Bound states of a network with five attractive vertices and four leads

The wires are AC, BD, BE, DG, GJ, HI of length 1; AB, CI, CJ, DF, FH of length 2. Half-infinite leads start at B (two of them), G and I. A continuous ψ has the energy ∫ψ′² + Σαψ(vertex)², with α = −1 at A, B, C, G and I; α = 0 at E; α = 2 at D, F, H and J. Count the levels λ = −κ² below the continuum, and bound them.

Bounds on λ and κ are rounded outwards (lower ones down, upper ones up), and for the supersolution κ coth κℓ is rounded down and κ/sinh κℓ up. Percentages and factors come from the printed bounds, and are rounded up.

For given vertex values, named after the vertices, the least energy is approached with ψ linear on the wires and nearly constant on the leads:

A²/2 + 3B²/2 + C² + 9D²/2 + E² + 3F² + G² + 7H²/2 + I²/2 + 7J²/2 − AB − 2AC − 2BD − 2BE − CI − CJ − DF − 2DG − FH − 2GJ − 2HI
= (E − B)² + (1/2)(A − B − 2C)² + 3(F − D/6 − H/6)² + (G − D − J)² + (41/12)(H − D/41 − 12I/41)² + (17/82)(I − 41C/17 − 2D/17)² + (5/2)(J − C/5 − 2D/5)² − (196/85)(C + 85B/196 + 11D/98)² + (85/196)(B − 174D/85)² + (104/85)D².

With one negative square, there is exactly one negative level.

Cutting every wire at its midpoint lowers all levels, and forcing ψ = 0 at a vertex's neighbours raises the lowest. Either way, each attractive vertex is left at the centre of a star, whose κ solves one equation.

vertex | cut star | pinned star
A | κ[tanh(κ/2) + tanh(κ)] = 1, κ ≤ 0.888 | unbound: Σ1/ℓ = 3/2 ≥ 1
B | κ[2 + 2 tanh(κ/2) + tanh(κ)] = 1, κ ≤ 0.369 | unbound: Σ1/ℓ = 5/2 ≥ 1
C | κ[tanh(κ/2) + 2 tanh(κ)] = 1, κ ≤ 0.67 | unbound: Σ1/ℓ = 2 ≥ 1
G | κ[1 + 2 tanh(κ/2)] = 1, κ ≤ 0.624 | unbound: Σ1/ℓ = 2 ≥ 1
I | κ[1 + tanh(κ/2) + tanh(κ)] = 1, κ ≤ 0.562 | unbound: Σ1/ℓ = 3/2 ≥ 1

So λ₁ ≥ −0.789. No pinned star binds, though the network does.

For given vertex values, the least energy plus κ²∫ψ² is a quadratic form. Its matrix Q has the diagonal α + κ×(leads) + Σκ coth κℓ and the off-diagonals −κ/sinh κℓ. At κ = 0.57, (κ coth κℓ, κ/sinh κℓ) is (1.106, 0.948) for ℓ = 1; (0.699, 0.407) for ℓ = 2. Rounded down and applied to (50, 12, 37, 4, 11, 1, 6, 4, 14, 6), Q gives

A: 0.805×50 − 0.407×12 − 0.948×37 = 0.29
B: 3.051×12 − 0.407×50 − 0.948×(4 + 11) = 2.042
C: 1.504×37 − 0.948×50 − 0.407×(14 + 6) = 0.108
D: 4.911×4 − 0.948×(12 + 6) − 0.407×1 = 2.173
E: 1.106×11 − 0.948×12 = 0.79
F: 3.398×1 − 0.407×(4 + 4) = 0.142
G: 1.782×6 − 0.948×(4 + 6) = 1.212
H: 3.805×4 − 0.407×1 − 0.948×14 = 1.541
I: 1.375×14 − 0.407×37 − 0.948×4 = 0.399
J: 3.805×6 − 0.407×37 − 0.948×6 = 2.083

Such a positive vector with no negative row (a supersolution) makes Q positive semidefinite, so λ₁ ≥ −0.3249. In general Q has one negative pivot for each level below −κ². Take the pivots from A to J.

At κ = 0.558 they are 0.794, 2.80, 0.264, 4.47, 0.634, 3.34, 1.54, 3.74, 0.324, 0.090, and at 0.557 the negative one is J's −0.19, so −0.3114 ≤ λ₁ ≤ −0.3102.

Against that upper bound, κ² of the deepest cut star overstates the binding energy by at most a factor of 2.6, and the supersolution, with κ set just above the numerical ground state's, overstates it by at most 4.8%.

With R the inverse of the zero-energy form's matrix, changing one α by −1/Rᵥᵥ makes that form singular, and a level passes through zero.

vertex | α | Rᵥᵥ | the count becomes
A | −1 | 4/13 | 2 for α < −17/4
B | −1 | 149/26 | 2 for α < −175/149 ≈ −1.17
C | −1 | 85/104 | 2 for α < −189/85 ≈ −2.22
D | 2 | 85/104 | 2 for α < 66/85 ≈ 0.776
E | 0 | 175/26 | 2 for α < −26/175 ≈ −0.149
F | 2 | 37/104 | 2 for α < −30/37 ≈ −0.811
G | −1 | 67/26 | 2 for α < −93/67 ≈ −1.39
H | 2 | 109/104 | 2 for α < 114/109 ≈ 1.05
I | −1 | 73/8 | 2 for α < −81/73 ≈ −1.11
J | 2 | 45/104 | 2 for α < −14/45 ≈ −0.311